What an optimal T2′ certificate looks like

Example 1: the singlet BBeH (SMILES [BeH][B]), in 6-311G

The singlet BBeH (SMILES [BeH][B]). Its nuclei are fixed at these points, in Å:
Be 0.175 0.74 0
B −0.057 −0.974 0
H −0.417 1.909 0
We keep 6 electrons in 27 localized RHF/6-311G orbitals, and freeze 4 core electrons. Filled in Hartree–Fock: 1 = σ(Be–B), 2 = σ(Be–H), 3 = sp(B). Empty: 4 = p(Be), 5 = pz(Be), 6 = σ*(Be–B), 7 = σ*(Be–H), 8 = pz(B), 9 = p(B). Outer (empty, and beyond the valence shells): 10–17 = s, s′, px, py, pz, px′, py′, pz′ on Be; 18–25 = s, s′, px, py, pz, px′, py′, pz′ on B; 26–27 = s, s′ on H.

H is the Hamiltonian in these orbitals, defined by its integrals rounded to doubles, and E₀ is its lowest singlet energy, in this finite basis and not the continuum. Energies are in millihartree, measured from the Hartree–Fock energy, rounded to −39.69369 hartree. Hartree–Fock means the solution that our iterations reach, which need not be the lowest. Bounds are proved, rounding errors included, and other numbers are only computed. The bounds are rounded outwards, and the windows between them come from the printed numbers. A solve can stop short of its optimum, usually by under 0.1 millihartree, so two solves of the same program can differ slightly.

A lower bound L comes from a semidefinite program that writes H − L as a sum of squares, plus terms that vanish at this electron number and spin. The P, Q and G conditions supply the squares O†O in which O is a sum of terms a_p a_q (P), of terms a†_p a†_q (Q), or of terms a†_p a_q and a constant (G). The T2′ condition supplies (C + u)†(C + u) + (C + v)(C + v)†, whose three-body parts cancel. Here C is a sum of cubic terms a†_p a_q a_r, and u and v are sums of single annihilators. We use the doublet part of T2′, in which C has spin ½ and is a sum of terms E_pq a_r, where E_pq = a†_p↑ a_q↑ + a†_p↓ a_q↓. The dual program minimizes the energy over one- and two-electron density matrices that give the vanishing terms a zero mean and no allowed square a negative one. No real state need have these relaxed density matrices. A square's mean is a quadratic form in its coefficients, so each condition says that this form's matrix has no negative eigenvalue. To write it, we normal-order the terms with respect to Hartree–Fock, and count distinct products of spin-orbital operators as orthonormal.

An upper bound comes from a trial state, for which we try two or more choices of orbitals and starting point, suggested by a rough solve with T2′, and keep the most promising. Apart from the bound, we compute the state's second-order perturbation correction, from a random sample of its terms if there are too many to sum. After the rough solve, each solve starts near the trial state's density matrices or from an earlier solution, so a relaxed value that hardly affects the lower bound can stay too close to the trial state's.

A selected-CI trial state of about 1 million determinants in natural orbitals gives E₀ ≤ −94.5, and second-order perturbation theory would lower its energy by less than 0.01. P, Q and G give E₀ ≥ −118.1, so the window between the bounds is 23.6 wide. Adding T2′ gives E₀ ≥ −95.8, a window of 1.3.

Where the energy is. The pair energy of two occupied orbitals is the mean of the terms of H that move an electron from each into the empty orbitals.
pair (a selection) | in the trial state | relaxed, with P, Q and G | relaxed, with T2′ too
1,1: σ(Be–B), σ(Be–B) | −20.0 | −26.2 | −20.3
1,2: σ(Be–B), σ(Be–H) | −4.0 | −5.7 | −4.2
1,3: σ(Be–B), sp(B) | −12.4 | −12.8 | −12.3
2,2: σ(Be–H), σ(Be–H) | −18.5 | −22.0 | −18.7
2,3: σ(Be–H), sp(B) | −1.6 | −1.6 | −1.6
3,3: sp(B), sp(B) | −30.1 | −27.2 | −29.9

Where the slack is. The certificate isn't unique, since a conserved quantity such as N̂ times an annihilator can be moved between C and u and v. We move all of those out of C, which makes its coefficients traceless. A block's weight is the sum of its squared coefficients, its rank counts its orthogonal squares that weigh over 1 millihartree, and its slack is the mean of its squares in the trial state. The slacks add up to the window, apart from rounding. A spin multiplet of squares counts once in the rank, and in full in the weight. With T2′, the ranks can depend on how many squares our solver starts with, and need not be what the optimum requires. With P, Q and G alone:
block | rank | weight | slack
singlet P | 312 | 75000 | 4.64
triplet P | 258 | 120000 | 2.21
singlet Q | 3 | 360 | 2.03
triplet Q | 0 | under 1 | 0.00
singlet G | 105 | 39000 | 9.56
triplet G | 79 | 34000 | 5.06
With T2′:
block | rank | weight | slack
singlet P | 163 | 18000 | 0.05
triplet P | 131 | 19000 | 0.03
singlet Q | 1 | 75 | 0.03
triplet Q | 0 | under 1 | 0.00
singlet G | 20 | 1300 | 0.05
triplet G | 17 | 610 | 0.00
T2′ | 35 | 79000 | 0.99

Dressed annihilators. The Hartree–Fock state is annihilated by a_s if s is empty and by a†_s if s is filled. So call a_s the leading term of s, in u if s is empty and in v if it is filled. Let Z be the Gram matrix of the T2′ squares' coefficients, shared equally between the two spins, and let W be its block on the leading terms. Column s of Z W⁻¹ defines a square τ_s with the coefficient 1 on the leading term of s and 0 on the other leading terms. Here W is nearly singular, so in forming the τ_s we don't count the leading terms of 3, 8 and 9. With no repulsion, W could be f − μ on the empty orbitals and μ − f on the filled ones, for the Fock matrix f and a Fermi level μ. The table compares them, for the valence orbitals and one outer orbital of each type. It then gives, in thousandths, the trial state's mean of the leading term's square alone (n_s or 1 − n_s, for one spin), its mean of τ_s, and the mean of τ_s at the relaxed density matrices of P, Q and G, where a negative value is a violation. We start the solver with each W_ss near |f_ss − μ|. We stop it once the bound has settled, so a W_ss that hardly affects the bound can still be well off its optimal value.
orbital (a selection) | f_ss | W_ss | leading term alone | τ_s | τ_s, relaxed
1 σ(Be–B) | −554 | 210 | 36.5 | 0.59 | −28.9
2 σ(Be–H) | −476 | 132 | 18.2 | 0.59 | −4.5
3 sp(B) | −313 | 44 | 113.7 | – | –
4 p(Be) | 114 | 79 | 24.8 | 0.82 | −14.6
5 pz(Be) | 114 | 82 | 11.1 | 0.44 | −10.0
6 σ*(Be–B) | 519 | 410 | 10.1 | 0.14 | −5.9
7 σ*(Be–H) | 604 | 468 | 9.7 | 0.08 | −2.3
8 pz(B) | 137 | 63 | 45.5 | – | –
9 p(B) | 141 | 62 | 50.2 | – | –
10 outer s(Be) | 489 | 432 | 1.7 | 0.04 | 0.2
12 outer px(Be) | 330 | 266 | 0.8 | 0.04 | 0.2
18 outer s(B) | 645 | 483 | 3.4 | 0.03 | −0.4
20 outer px(B) | 535 | 389 | 1.1 | 0.03 | −0.3
26 outer s(H) | 616 | 564 | 1.4 | 0.02 | 0.1

Off the diagonal:
orbitals (a selection) | f_st | W_st
1,3 (occupied) | −86 | 78
1,2 (occupied) | −27 | 30
10,11 (empty) | 1310 | 1233
26,27 (empty) | −564 | −550
13,19 (empty) | −543 | −556
7,27 (empty) | −512 | −376

Double excitations. If the state has the amplitude t on the excitation i↑ j↓ → a↑ b↓, then to first order τ_a needs the term −t E_bj a_i and τ_i the term t E_jb a_a, in order to vanish on it. First-order perturbation theory with the diagonal of f gives t = −(ai|bj)/Δ, where Δ = f_aa + f_bb − f_ii − f_jj. The trial state's counterpart is ⟨a†_a↑ a†_b↓ a_j↓ a_i↑⟩.
i,j → a,b (a selection) | (ai|bj) | Δ | first-order t | trial state | coefficient in τ_a | in τ_i
1,1 → 4,4: σ(Be–B), σ(Be–B) → p(Be), p(Be) | 25 | 1336 | −0.019 | −0.037 | 0.018 | −0.025
1,1 → 6,6: σ(Be–B), σ(Be–B) → σ*(Be–B), σ*(Be–B) | 91 | 2146 | −0.042 | −0.054 | 0.061 | −0.050
1,1 → 8,8: σ(Be–B), σ(Be–B) → pz(B), pz(B) | 49 | 1382 | −0.035 | −0.057 | – | −0.083
1,1 → 9,9: σ(Be–B), σ(Be–B) → p(B), p(B) | 48 | 1390 | −0.035 | −0.056 | – | −0.082
1,2 → 4,4: σ(Be–B), σ(Be–H) → p(Be), p(Be) | 15 | 1258 | −0.012 | −0.020 | 0.012 | −0.013
1,2 → 5,5: σ(Be–B), σ(Be–H) → pz(Be), pz(Be) | 16 | 1258 | −0.013 | −0.024 | 0.017 | −0.015
1,3 → 4,4: σ(Be–B), sp(B) → p(Be), p(Be) | −9 | 1095 | 0.008 | 0.031 | −0.018 | 0.005
1,3 → 6,4: σ(Be–B), sp(B) → σ*(Be–B), p(Be) | −18 | 1500 | 0.012 | 0.026 | −0.024 | 0.012
1,3 → 9,4: σ(Be–B), sp(B) → p(B), p(Be) | −5 | 1122 | 0.004 | 0.029 | – | 0.005
2,2 → 4,4: σ(Be–H), σ(Be–H) → p(Be), p(Be) | 28 | 1180 | −0.024 | −0.027 | 0.016 | −0.036
2,2 → 5,5: σ(Be–H), σ(Be–H) → pz(Be), pz(Be) | 29 | 1180 | −0.025 | −0.027 | 0.019 | −0.036
2,2 → 7,7: σ(Be–H), σ(Be–H) → σ*(Be–H), σ*(Be–H) | 127 | 2160 | −0.059 | −0.087 | 0.074 | −0.071
2,2 → 26,26: σ(Be–H), σ(Be–H) → outer s(H), outer s(H) | 29 | 2184 | −0.013 | −0.024 | 0.023 | −0.021
2,3 → 5,5: σ(Be–H), sp(B) → pz(Be), pz(Be) | −6 | 1017 | 0.006 | 0.014 | −0.018 | 0.017
3,1 → 5,8: sp(B), σ(Be–B) → pz(Be), pz(B) | −6 | 1118 | 0.005 | 0.031 | −0.049 | –
3,2 → 4,4: sp(B), σ(Be–H) → p(Be), p(Be) | −6 | 1017 | 0.006 | 0.013 | −0.017 | –
3,3 → 4,4: sp(B), sp(B) → p(Be), p(Be) | 14 | 854 | −0.016 | −0.046 | 0.011 | –
3,3 → 8,8: sp(B), sp(B) → pz(B), pz(B) | 62 | 900 | −0.069 | −0.174 | – | –
3,3 → 9,4: sp(B), sp(B) → p(B), p(Be) | −6 | 881 | 0.007 | −0.050 | – | –
3,3 → 9,9: sp(B), sp(B) → p(B), p(B) | 62 | 908 | −0.068 | −0.176 | – | –

Other terms. These are the largest coefficients of E_pq a_r in some of the τ_s. Before each we give the integral (sr|pq), to which its product with a†_s contributes.

τ_4, led by p(Be):
p,q,r | (sr|pq) | coefficient
2,2,4: σ(Be–H), σ(Be–H), p(Be) | 329 | 0.27
7,7,4: σ*(Be–H), σ*(Be–H), p(Be) | 332 | 0.26
13,5,5: outer py(Be), pz(Be), pz(Be) | 2 | 0.24
27,27,4: outer s′(H), outer s′(H), p(Be) | 290 | 0.23
3,3,3: sp(B), sp(B), sp(B) | 47 | 0.22
26,26,4: outer s(H), outer s(H), p(Be) | 212 | 0.19
8,8,4: pz(B), pz(B), p(Be) | 234 | −0.18
19,19,4: outer s′(B), outer s′(B), p(Be) | 259 | −0.18

τ_5, led by pz(Be):
p,q,r | (sr|pq) | coefficient
7,7,5: σ*(Be–H), σ*(Be–H), pz(Be) | 334 | 0.21
2,2,5: σ(Be–H), σ(Be–H), pz(Be) | 333 | 0.21
27,27,5: outer s′(H), outer s′(H), pz(Be) | 292 | 0.19
16,4,5: outer py′(Be), p(Be), pz(Be) | 4 | −0.17
19,19,5: outer s′(B), outer s′(B), pz(Be) | 254 | −0.15
26,26,5: outer s(H), outer s(H), pz(Be) | 214 | 0.15
8,8,5: pz(B), pz(B), pz(Be) | 239 | −0.14
18,4,5: outer s(B), p(Be), pz(Be) | −4 | −0.14

τ_6, led by σ*(Be–B):
p,q,r | (sr|pq) | coefficient
3,3,3: sp(B), sp(B), sp(B) | 28 | 0.12
24,24,1: outer py′(B), outer py′(B), σ(Be–B) | −111 | −0.08
19,19,1: outer s′(B), outer s′(B), σ(Be–B) | −224 | −0.07
1,1,1: σ(Be–B), σ(Be–B), σ(Be–B) | −63 | −0.07
8,8,1: pz(B), pz(B), σ(Be–B) | −101 | −0.07
9,9,1: p(B), p(B), σ(Be–B) | −101 | −0.07
7,2,7: σ*(Be–H), σ(Be–H), σ*(Be–H) | −2 | −0.07
7,7,1: σ*(Be–H), σ*(Be–H), σ(Be–B) | 35 | 0.06

τ_18, led by outer s(B):
p,q,r | (sr|pq) | coefficient
3,3,3: sp(B), sp(B), sp(B) | 88 | 0.07
24,21,3: outer py′(B), outer py(B), sp(B) | 41 | 0.05
21,18,3: outer py(B), outer s(B), sp(B) | −32 | −0.05
24,24,3: outer py′(B), outer py′(B), sp(B) | 97 | 0.04
18,3,3: outer s(B), sp(B), sp(B) | 53 | 0.04
21,21,3: outer py(B), outer py(B), sp(B) | 45 | 0.04
22,25,1: outer pz(B), outer pz′(B), σ(Be–B) | 18 | −0.04
9,9,3: p(B), p(B), sp(B) | 69 | 0.03

How the squares rebuild H. The term a†_s↑ a†_p↓ a_q↓ a_r↑ has the coefficient (sr|pq) in H. The T2′ squares supply it through products of a cubic term with a single operator from u or v, which can carry any of the four indices, and through products of two cubic terms. Up to rounding, the parts in each row add up to the integral.
integral (a selection) | value | single s | single r | single p | single q | two cubic terms | P | Q and G
(1,6|1,6) | 91 | 11 | 26 | 11 | 26 | 8 | 7 | 3
(2,7|2,7) | 127 | 10 | 36 | 10 | 36 | 7 | 21 | 8
(2,7|27,7) | 97 | 11 | 19 | 3 | 32 | 2 | 28 | 2
(2,27|7,27) | −93 | −2 | −46 | 0 | −36 | 1 | −10 | 0
(7,27|7,27) | 151 | 4 | 55 | 4 | 55 | −1 | 34 | 0
(10,11|10,11) | 117 | 7 | 45 | 7 | 45 | 6 | 6 | 0

Example 2: H₂ beside beryllium dihydride, 1.75 Å apart (singlet), in 6-311G

The definitions and methods carry over from above, with every symbol now referring to this example.

H₂ beside beryllium dihydride, stacked in parallel 1.75 Å apart (atoms 1 to 2 are the first one's). Its nuclei are fixed at these points, in Å:
H1 0 −0.388 1.312
H2 0 0.388 1.312
Be 0 0 −0.438
H4 0 −1.279 −0.438
H5 0 1.279 −0.438
We keep 6 electrons in 24 localized RHF/6-311G orbitals, and freeze 2 core electrons. Filled in Hartree–Fock: 1 = σ(H1–H2), 2 = σ(Be–H4), 3 = σ(Be–H5). Empty: 4 = σ*(H1–H2), 5 = px(Be), 6 = pz(Be), 7 = σ*(Be–H4), 8 = σ*(Be–H5). Outer (empty, and beyond the valence shells): 9–10 = s, s′ on H1; 11–12 = s, s′ on H2; 13–20 = s, s′, px, py, pz, px′, py′, pz′ on Be; 21–22 = s, s′ on H4; 23–24 = s, s′ on H5.

Energies are in millihartree, measured from the Hartree–Fock energy, rounded to −16.87062 hartree.

A selected-CI trial state of about 67,000 determinants in natural orbitals gives E₀ ≤ −68.92, and second-order perturbation theory would lower its energy by less than 0.01. P, Q and G give E₀ ≥ −75.68, so the window between the bounds is 6.76 wide. Adding T2′ gives E₀ ≥ −69.09, a window of 0.17.

Where the energy is.
pair (a selection) | in the trial state | relaxed, with P, Q and G | relaxed, with T2′ too
1,1: σ(H1–H2), σ(H1–H2) | −24.5 | −26.0 | −24.6
1,2: σ(H1–H2), σ(Be–H4) | −2.0 | −2.6 | −2.0
2,3: σ(Be–H4), σ(Be–H5) | −3.5 | −4.2 | −3.6
3,3: σ(Be–H5), σ(Be–H5) | −17.8 | −19.4 | −17.8

Where the slack is. With P, Q and G alone:
block | rank | weight | slack
singlet P | 229 | 50000 | 1.06
triplet P | 192 | 75000 | 1.00
singlet Q | 3 | 820 | 0.79
triplet Q | 0 | under 1 | 0.00
singlet G | 80 | 23000 | 2.62
triplet G | 59 | 27000 | 1.28
With T2′:
block | rank | weight | slack
singlet P | 118 | 12000 | 0.01
triplet P | 104 | 13000 | 0.00
singlet Q | 1 | 7.0 | 0.00
triplet Q | 0 | under 1 | 0.00
singlet G | 17 | 520 | 0.01
triplet G | 21 | 730 | 0.00
T2′ | 30 | 54000 | 0.14

Dressed annihilators.
orbital (a selection) | f_ss | W_ss | leading term alone | τ_s | τ_s, relaxed
1 σ(H1–H2) | −658 | 383 | 16.1 | 0.04 | −2.5
2 σ(Be–H4) | −468 | 200 | 15.7 | 0.07 | −2.8
3 σ(Be–H5) | −468 | 200 | 15.7 | 0.07 | −2.8
4 σ*(H1–H2) | 515 | 372 | 13.3 | 0.03 | −1.6
5 px(Be) | 114 | 35 | 3.0 | 0.01 | 0.2
6 pz(Be) | 233 | 143 | 4.6 | 0.04 | −2.3
7 σ*(Be–H4) | 687 | 536 | 8.5 | 0.02 | −1.1
8 σ*(Be–H5) | 687 | 536 | 8.5 | 0.02 | −1.1
9 outer s(H1) | 491 | 445 | 0.7 | 0.00 | 0.1
13 outer s(Be) | 515 | 455 | 1.4 | 0.01 | 0.2
15 outer px(Be) | 344 | 264 | 0.1 | 0.00 | 0.0

Off the diagonal:
orbitals (a selection) | f_st | W_st
1,3 (occupied) | −56 | 49
13,14 (empty) | 1292 | 1231
23,24 (empty) | −580 | −555
8,24 (empty) | −518 | −409
4,12 (empty) | −415 | −336

Double excitations.
i,j → a,b (a selection) | (ai|bj) | Δ | first-order t | trial state | coefficient in τ_a | in τ_i
1,1 → 4,4: σ(H1–H2), σ(H1–H2) → σ*(H1–H2), σ*(H1–H2) | 167 | 2346 | −0.071 | −0.106 | 0.105 | −0.084
1,1 → 6,6: σ(H1–H2), σ(H1–H2) → pz(Be), pz(Be) | 44 | 1782 | −0.025 | −0.026 | 0.027 | −0.030
1,1 → 11,11: σ(H1–H2), σ(H1–H2) → outer s(H2), outer s(H2) | 18 | 2298 | −0.008 | −0.012 | 0.011 | −0.010
1,1 → 12,12: σ(H1–H2), σ(H1–H2) → outer s′(H2), outer s′(H2) | 77 | 6212 | −0.012 | −0.012 | 0.012 | −0.008
1,2 → 7,6: σ(H1–H2), σ(Be–H4) → σ*(Be–H4), pz(Be) | 4 | 2046 | −0.002 | −0.005 | 0.005 | −0.003
1,2 → 7,7: σ(H1–H2), σ(Be–H4) → σ*(Be–H4), σ*(Be–H4) | −4 | 2500 | 0.002 | 0.005 | −0.005 | 0.003
1,3 → 4,4: σ(H1–H2), σ(Be–H5) → σ*(H1–H2), σ*(H1–H2) | −3 | 2156 | 0.001 | 0.006 | −0.007 | 0.002
1,3 → 4,8: σ(H1–H2), σ(Be–H5) → σ*(H1–H2), σ*(Be–H5) | 7 | 2328 | −0.003 | −0.006 | 0.005 | −0.006
1,3 → 6,6: σ(H1–H2), σ(Be–H5) → pz(Be), pz(Be) | −2 | 1592 | 0.001 | 0.005 | −0.006 | 0.004
2,1 → 13,6: σ(Be–H4), σ(H1–H2) → outer s(Be), pz(Be) | 6 | 1874 | −0.003 | −0.005 | 0.005 | −0.003
2,2 → 5,5: σ(Be–H4), σ(Be–H4) → px(Be), px(Be) | 28 | 1164 | −0.024 | −0.026 | 0.024 | −0.032
2,2 → 6,6: σ(Be–H4), σ(Be–H4) → pz(Be), pz(Be) | 26 | 1402 | −0.019 | −0.023 | 0.025 | −0.029
2,2 → 7,8: σ(Be–H4), σ(Be–H4) → σ*(Be–H4), σ*(Be–H5) | 2 | 2310 | −0.001 | −0.013 | 0.012 | −0.019
2,2 → 21,16: σ(Be–H4), σ(Be–H4) → outer s(H4), outer py(Be) | −17 | 1947 | 0.009 | 0.015 | −0.014 | 0.015
2,3 → 5,5: σ(Be–H4), σ(Be–H5) → px(Be), px(Be) | 14 | 1164 | −0.012 | −0.026 | 0.019 | −0.018
3,1 → 4,6: σ(Be–H5), σ(H1–H2) → σ*(H1–H2), pz(Be) | 8 | 1874 | −0.004 | −0.009 | 0.007 | −0.010
3,2 → 4,6: σ(Be–H5), σ(Be–H4) → σ*(H1–H2), pz(Be) | −4 | 1684 | 0.002 | 0.005 | −0.006 | 0.007
3,2 → 6,6: σ(Be–H5), σ(Be–H4) → pz(Be), pz(Be) | 12 | 1402 | −0.009 | −0.017 | 0.016 | −0.012
3,2 → 16,16: σ(Be–H5), σ(Be–H4) → outer py(Be), outer py(Be) | −7 | 1678 | 0.004 | 0.005 | −0.005 | 0.005
3,3 → 8,8: σ(Be–H5), σ(Be–H5) → σ*(Be–H5), σ*(Be–H5) | 128 | 2310 | −0.055 | −0.083 | 0.081 | −0.065
3,3 → 23,13: σ(Be–H5), σ(Be–H5) → outer s(H5), outer s(Be) | 14 | 2091 | −0.007 | −0.013 | 0.013 | −0.013
3,3 → 23,23: σ(Be–H5), σ(Be–H5) → outer s(H5), outer s(H5) | 28 | 2216 | −0.013 | −0.024 | 0.026 | −0.021
3,3 → 24,24: σ(Be–H5), σ(Be–H5) → outer s′(H5), outer s′(H5) | 75 | 5972 | −0.013 | −0.012 | 0.016 | −0.007

Other terms.

τ_1, led by σ(H1–H2):
p,q,r | (sr|pq) | coefficient
4,4,1: σ*(H1–H2), σ*(H1–H2), σ(H1–H2) | 624 | −0.23
12,12,1: outer s′(H2), outer s′(H2), σ(H1–H2) | 626 | −0.18
10,10,1: outer s′(H1), outer s′(H1), σ(H1–H2) | 626 | −0.17
4,1,4: σ*(H1–H2), σ(H1–H2), σ*(H1–H2) | 167 | −0.14
1,1,1: σ(H1–H2), σ(H1–H2), σ(H1–H2) | 646 | −0.10
4,4,6: σ*(H1–H2), σ*(H1–H2), pz(Be) | −92 | 0.10
12,12,4: outer s′(H2), outer s′(H2), σ*(H1–H2) | −169 | 0.10
10,10,4: outer s′(H1), outer s′(H1), σ*(H1–H2) | 169 | −0.10

τ_6, led by pz(Be):
p,q,r | (sr|pq) | coefficient
4,4,1: σ*(H1–H2), σ*(H1–H2), σ(H1–H2) | −92 | −0.13
6,8,3: pz(Be), σ*(Be–H5), σ(Be–H5) | 24 | 0.12
6,7,2: pz(Be), σ*(Be–H4), σ(Be–H4) | 24 | 0.12
1,1,3: σ(H1–H2), σ(H1–H2), σ(Be–H5) | 39 | 0.11
1,1,2: σ(H1–H2), σ(H1–H2), σ(Be–H4) | 39 | 0.11
4,4,3: σ*(H1–H2), σ*(H1–H2), σ(Be–H5) | 35 | 0.11
4,4,2: σ*(H1–H2), σ*(H1–H2), σ(Be–H4) | 35 | 0.11
10,10,3: outer s′(H1), outer s′(H1), σ(Be–H5) | 31 | 0.11

τ_23, led by outer s(H5):
p,q,r | (sr|pq) | coefficient
23,23,23: outer s(H5), outer s(H5), outer s(H5) | 285 | 0.05
23,3,23: outer s(H5), σ(Be–H5), outer s(H5) | −1 | −0.05
3,3,3: σ(Be–H5), σ(Be–H5), σ(Be–H5) | 69 | 0.05
18,15,23: outer px′(Be), outer px(Be), outer s(H5) | 25 | −0.04
23,23,3: outer s(H5), outer s(H5), σ(Be–H5) | −1 | −0.03
15,5,23: outer px(Be), px(Be), outer s(H5) | 19 | −0.03
16,23,23: outer py(Be), outer s(H5), outer s(H5) | 40 | −0.03
14,14,23: outer s′(Be), outer s′(Be), outer s(H5) | 232 | −0.03

How the squares rebuild H.
integral (a selection) | value | single s | single r | single p | single q | two cubic terms | P | Q and G
(1,2|1,4) | 14 | 5 | −1 | 6 | 4 | 0 | 0 | 0
(1,4|1,4) | 167 | 32 | 41 | 32 | 41 | 5 | 10 | 5
(2,7|2,7) | 128 | 14 | 42 | 14 | 42 | 2 | 13 | 2
(2,7|22,7) | 95 | 6 | 23 | 3 | 25 | −3 | 40 | 1
(2,22|7,22) | −94 | −5 | −43 | 0 | −38 | 1 | −9 | 0
(7,22|7,22) | 148 | 9 | 48 | 9 | 48 | 5 | 28 | 0
(13,14|13,14) | 114 | 6 | 45 | 6 | 45 | 5 | 8 | 0

Example 3: [NC···H···BeH]⁺ with H1 1.10 Å from C and 1.98 Å from Be (singlet), in cc-pVDZ

The definitions and methods carry over from above, with every symbol now referring to this example.

The reacting complex [NC···H···BeH]⁺, with H1 1.10 Å from C and 1.98 Å from Be, in a straight line. Its nuclei are fixed at these points, in Å:
H1 0 0 0.583
C 0 0 −0.517
N 0 0 −1.654
Be 0 0 2.563
H5 0 0 3.843
We keep 12 electrons in 49 localized RHF/cc-pVDZ orbitals, and freeze 6 core electrons. Filled in Hartree–Fock: 1 = σ(H1–C), 2 = σ(C–N), 3 = πx(C–N), 4 = πy(C–N), 5 = sp(N), 6 = σ(Be–H5). Empty: 7 = σ*(H1–C), 8 = σ*(C–N), 9 = πx*(C–N), 10 = πy*(C–N), 11 = px(Be), 12 = py(Be), 13 = sp(Be), 14 = σ*(Be–H5). Outer (empty, and beyond the valence shells): 15–18 = s, px, py, pz on H1; 19–27 = s, px, py, pz, dxy, dyz, dz², dxz, dx²−y² on C; 28–36 = s, px, py, pz, dxy, dyz, dz², dxz, dx²−y² on N; 37–45 = s, px, py, pz, dxy, dyz, dz², dxz, dx²−y² on Be; 46–49 = s, px, py, pz on H5.

Energies are in millihartree, measured from the Hartree–Fock energy, rounded to −107.69682 hartree.

A selected-CI trial state of about 1 million determinants in localized orbitals gives E₀ ≤ −345.4, and second-order perturbation theory would lower its energy by 3.0. P, Q and G give E₀ ≥ −423.7, so the window between the bounds is 78.3 wide. Adding T2′ gives E₀ ≥ −351.8, a window of 6.4.

Where the energy is.
pair (a selection) | in the trial state | relaxed, with P, Q and G | relaxed, with T2′ too
1,1: σ(H1–C), σ(H1–C) | −28.9 | −36.8 | −29.5
1,2: σ(H1–C), σ(C–N) | −3.6 | −4.6 | −3.8
1,3: σ(H1–C), πx(C–N) | −12.8 | −16.0 | −13.3
2,2: σ(C–N), σ(C–N) | −13.1 | −22.2 | −13.5
2,3: σ(C–N), πx(C–N) | −24.6 | −31.6 | −25.2
2,5: σ(C–N), sp(N) | −8.1 | −8.9 | −8.4
3,3: πx(C–N), πx(C–N) | −27.4 | −33.0 | −27.8
3,4: πx(C–N), πy(C–N) | −44.4 | −48.9 | −45.2
3,5: πx(C–N), sp(N) | −20.6 | −22.9 | −21.2
5,5: sp(N), sp(N) | −24.7 | −33.8 | −25.2
6,6: σ(Be–H5), σ(Be–H5) | −32.4 | −34.1 | −33.2

Where the slack is. With P, Q and G alone:
block | rank | weight | slack
singlet P | 920 | 91000 | 13.34
triplet P | 788 | 180000 | 12.32
singlet Q | 14 | 980 | 3.69
triplet Q | 1 | 11 | 0.03
singlet G | 267 | 70000 | 34.24
triplet G | 189 | 39000 | 14.58
With T2′:
block | rank | weight | slack
singlet P | 411 | 28000 | 0.12
triplet P | 375 | 38000 | 0.03
singlet Q | 1 | 110 | 0.07
triplet Q | 0 | under 1 | 0.00
singlet G | 43 | 4800 | 0.67
triplet G | 42 | 1100 | 0.01
T2′ | 65 | 110000 | 5.39

Dressed annihilators. Here W is nearly singular, so in forming the τ_s we don't count the leading term of 13.
orbital (a selection) | f_ss | W_ss | leading term alone | τ_s | τ_s, relaxed
1 σ(H1–C) | −1039 | 378 | 21.3 | 0.48 | −14.5
2 σ(C–N) | −1382 | 635 | 13.1 | 0.41 | −9.2
3 πx(C–N) | −689 | 89 | 43.4 | 1.06 | −1.8
4 πy(C–N) | −689 | 89 | 43.4 | 1.06 | −1.8
5 sp(N) | −816 | 122 | 23.1 | 1.55 | −1.4
6 σ(Be–H5) | −758 | 117 | 24.3 | 0.53 | −5.3
7 σ*(H1–C) | 427 | 536 | 14.3 | 0.22 | −3.1
8 σ*(C–N) | 976 | 1049 | 10.5 | 0.16 | −3.6
9 πx*(C–N) | 94 | 268 | 37.9 | 0.57 | −11.7
10 πy*(C–N) | 94 | 268 | 37.9 | 0.57 | −11.7
11 px(Be) | −189 | 83 | 3.0 | 0.09 | 0.3
12 py(Be) | −189 | 83 | 3.0 | 0.09 | 0.3
13 sp(Be) | −189 | 90 | 7.8 | – | –
14 σ*(Be–H5) | 297 | 408 | 8.7 | 0.07 | −0.7
15 outer s(H1) | 502 | 663 | 0.5 | 0.04 | −0.1
16 outer px(H1) | 1464 | 1518 | 0.9 | 0.03 | −0.2
19 outer s(C) | 784 | 961 | 1.3 | 0.07 | −0.4
20 outer px(C) | 485 | 663 | 2.5 | 0.09 | −0.4
23 outer dxy(C) | 1207 | 1353 | 2.0 | 0.05 | −0.8
28 outer s(N) | 1795 | 1824 | 2.8 | 0.06 | −0.3
29 outer px(N) | 877 | 973 | 2.1 | 0.06 | −0.4
32 outer dxy(N) | 1930 | 2007 | 1.9 | 0.04 | −0.9
37 outer s(Be) | 82 | 325 | 0.4 | 0.04 | 0.0
38 outer px(Be) | 76 | 345 | 0.2 | 0.02 | 0.1
41 outer dxy(Be) | 344 | 602 | 0.0 | 0.01 | 0.0

Off the diagonal:
orbitals (a selection) | f_st | W_st
2,5 (occupied) | −170 | 142
1,2 (occupied) | −71 | 54
1,5 (occupied) | 22 | −19
24,33 (empty) | 541 | 505
28,34 (empty) | 477 | 442
18,25 (empty) | 463 | 447
17,24 (empty) | −426 | −384

Double excitations.
i,j → a,b (a selection) | (ai|bj) | Δ | first-order t | trial state | coefficient in τ_a | in τ_i
1,1 → 7,7: σ(H1–C), σ(H1–C) → σ*(H1–C), σ*(H1–C) | 165 | 2932 | −0.056 | −0.080 | 0.072 | −0.071
1,1 → 13,13: σ(H1–C), σ(H1–C) → sp(Be), sp(Be) | 32 | 1700 | −0.019 | −0.026 | – | −0.025
2,2 → 8,8: σ(C–N), σ(C–N) → σ*(C–N), σ*(C–N) | 152 | 4716 | −0.032 | −0.036 | 0.035 | −0.032
2,3 → 8,9: σ(C–N), πx(C–N) → σ*(C–N), πx*(C–N) | 117 | 3141 | −0.037 | −0.038 | 0.037 | −0.034
3,4 → 9,10: πx(C–N), πy(C–N) → πx*(C–N), πy*(C–N) | 125 | 1566 | −0.080 | −0.078 | 0.089 | −0.078
4,3 → 9,10: πy(C–N), πx(C–N) → πx*(C–N), πy*(C–N) | 15 | 1566 | −0.010 | −0.030 | 0.027 | −0.022
4,4 → 10,10: πy(C–N), πy(C–N) → πy*(C–N), πy*(C–N) | 155 | 1566 | −0.099 | −0.122 | 0.129 | −0.112
5,5 → 10,10: sp(N), sp(N) → πy*(C–N), πy*(C–N) | 63 | 1820 | −0.035 | −0.045 | 0.050 | −0.070
5,5 → 28,28: sp(N), sp(N) → outer s(N), outer s(N) | 82 | 5222 | −0.016 | −0.021 | 0.022 | −0.006
5,5 → 28,31: sp(N), sp(N) → outer s(N), outer pz(N) | −63 | 4350 | 0.014 | 0.020 | −0.021 | 0.000
5,5 → 31,31: sp(N), sp(N) → outer pz(N), outer pz(N) | 66 | 3478 | −0.019 | −0.025 | 0.026 | −0.001
6,6 → 12,12: σ(Be–H5), σ(Be–H5) → py(Be), py(Be) | 38 | 1138 | −0.033 | −0.042 | 0.047 | −0.053
6,6 → 13,13: σ(Be–H5), σ(Be–H5) → sp(Be), sp(Be) | 16 | 1138 | −0.014 | −0.029 | – | −0.029
6,6 → 13,14: σ(Be–H5), σ(Be–H5) → sp(Be), σ*(Be–H5) | 19 | 1624 | −0.012 | −0.036 | – | −0.037
6,6 → 14,14: σ(Be–H5), σ(Be–H5) → σ*(Be–H5), σ*(Be–H5) | 124 | 2110 | −0.059 | −0.083 | 0.081 | −0.086

Other terms.

τ_6, led by σ(Be–H5):
p,q,r | (sr|pq) | coefficient
6,6,6: σ(Be–H5), σ(Be–H5), σ(Be–H5) | 558 | −0.39
6,6,13: σ(Be–H5), σ(Be–H5), sp(Be) | −48 | 0.22
6,13,6: σ(Be–H5), sp(Be), σ(Be–H5) | −48 | 0.22
42,13,12: outer dyz(Be), sp(Be), py(Be) | −26 | 0.19
44,13,11: outer dxz(Be), sp(Be), px(Be) | −26 | 0.19
49,49,6: outer pz(H5), outer pz(H5), σ(Be–H5) | 605 | −0.19
14,14,6: σ*(Be–H5), σ*(Be–H5), σ(Be–H5) | 527 | −0.19
37,6,14: outer s(Be), σ(Be–H5), σ*(Be–H5) | −21 | 0.18

τ_7, led by σ*(H1–C):
p,q,r | (sr|pq) | coefficient
7,1,1: σ*(H1–C), σ(H1–C), σ(H1–C) | 165 | 0.07
17,17,7: outer py(H1), outer py(H1), σ*(H1–C) | 639 | 0.06
16,16,7: outer px(H1), outer px(H1), σ*(H1–C) | 639 | 0.06
18,18,7: outer pz(H1), outer pz(H1), σ*(H1–C) | 682 | 0.06
17,1,17: outer py(H1), σ(H1–C), outer py(H1) | 73 | 0.06
16,1,16: outer px(H1), σ(H1–C), outer px(H1) | 73 | 0.06
18,18,1: outer pz(H1), outer pz(H1), σ(H1–C) | 115 | 0.05
18,1,18: outer pz(H1), σ(H1–C), outer pz(H1) | 45 | 0.05

τ_8, led by σ*(C–N):
p,q,r | (sr|pq) | coefficient
5,5,5: sp(N), sp(N), sp(N) | 56 | 0.06
1,1,1: σ(H1–C), σ(H1–C), σ(H1–C) | −51 | −0.04
10,4,2: πy*(C–N), πy(C–N), σ(C–N) | 117 | 0.04
9,3,2: πx*(C–N), πx(C–N), σ(C–N) | 117 | 0.04
8,2,2: σ*(C–N), σ(C–N), σ(C–N) | 152 | 0.03
31,31,5: outer pz(N), outer pz(N), sp(N) | 37 | 0.03
7,7,1: σ*(H1–C), σ*(H1–C), σ(H1–C) | −46 | −0.03
8,2,34: σ*(C–N), σ(C–N), outer dz²(N) | −4 | 0.03

τ_10, led by πy*(C–N):
p,q,r | (sr|pq) | coefficient
5,5,4: sp(N), sp(N), πy(C–N) | −173 | −0.15
10,4,4: πy*(C–N), πy(C–N), πy(C–N) | 155 | 0.13
5,4,5: sp(N), πy(C–N), sp(N) | −45 | −0.10
36,36,4: outer dx²−y²(N), outer dx²−y²(N), πy(C–N) | −152 | −0.09
32,32,4: outer dxy(N), outer dxy(N), πy(C–N) | −152 | −0.09
30,30,4: outer py(N), outer py(N), πy(C–N) | −118 | −0.09
34,34,4: outer dz²(N), outer dz²(N), πy(C–N) | −136 | −0.09
28,28,4: outer s(N), outer s(N), πy(C–N) | −106 | −0.09

How the squares rebuild H.
integral (a selection) | value | single s | single r | single p | single q | two cubic terms | P | Q and G
(1,7|1,7) | 165 | 27 | 37 | 27 | 37 | 9 | 18 | 10
(1,7|18,7) | 80 | −3 | 2 | 11 | 1 | 43 | 3 | 24
(1,16|7,16) | 73 | 14 | 25 | 0 | 25 | −3 | 13 | −1
(2,3|2,3) | 87 | 29 | 4 | 29 | 4 | 7 | 1 | 14
(2,3|2,35) | 54 | 9 | 1 | 10 | 28 | 2 | 0 | 4
(2,3|8,9) | 59 | 19 | 8 | 9 | 11 | 7 | 0 | 4
(3,9|3,9) | 155 | 11 | 36 | 11 | 36 | 36 | 3 | 22
(7,18|7,18) | 105 | −2 | 33 | −2 | 33 | −13 | 57 | −2
(14,49|14,49) | 79 | 6 | 38 | 6 | 38 | −12 | 6 | −4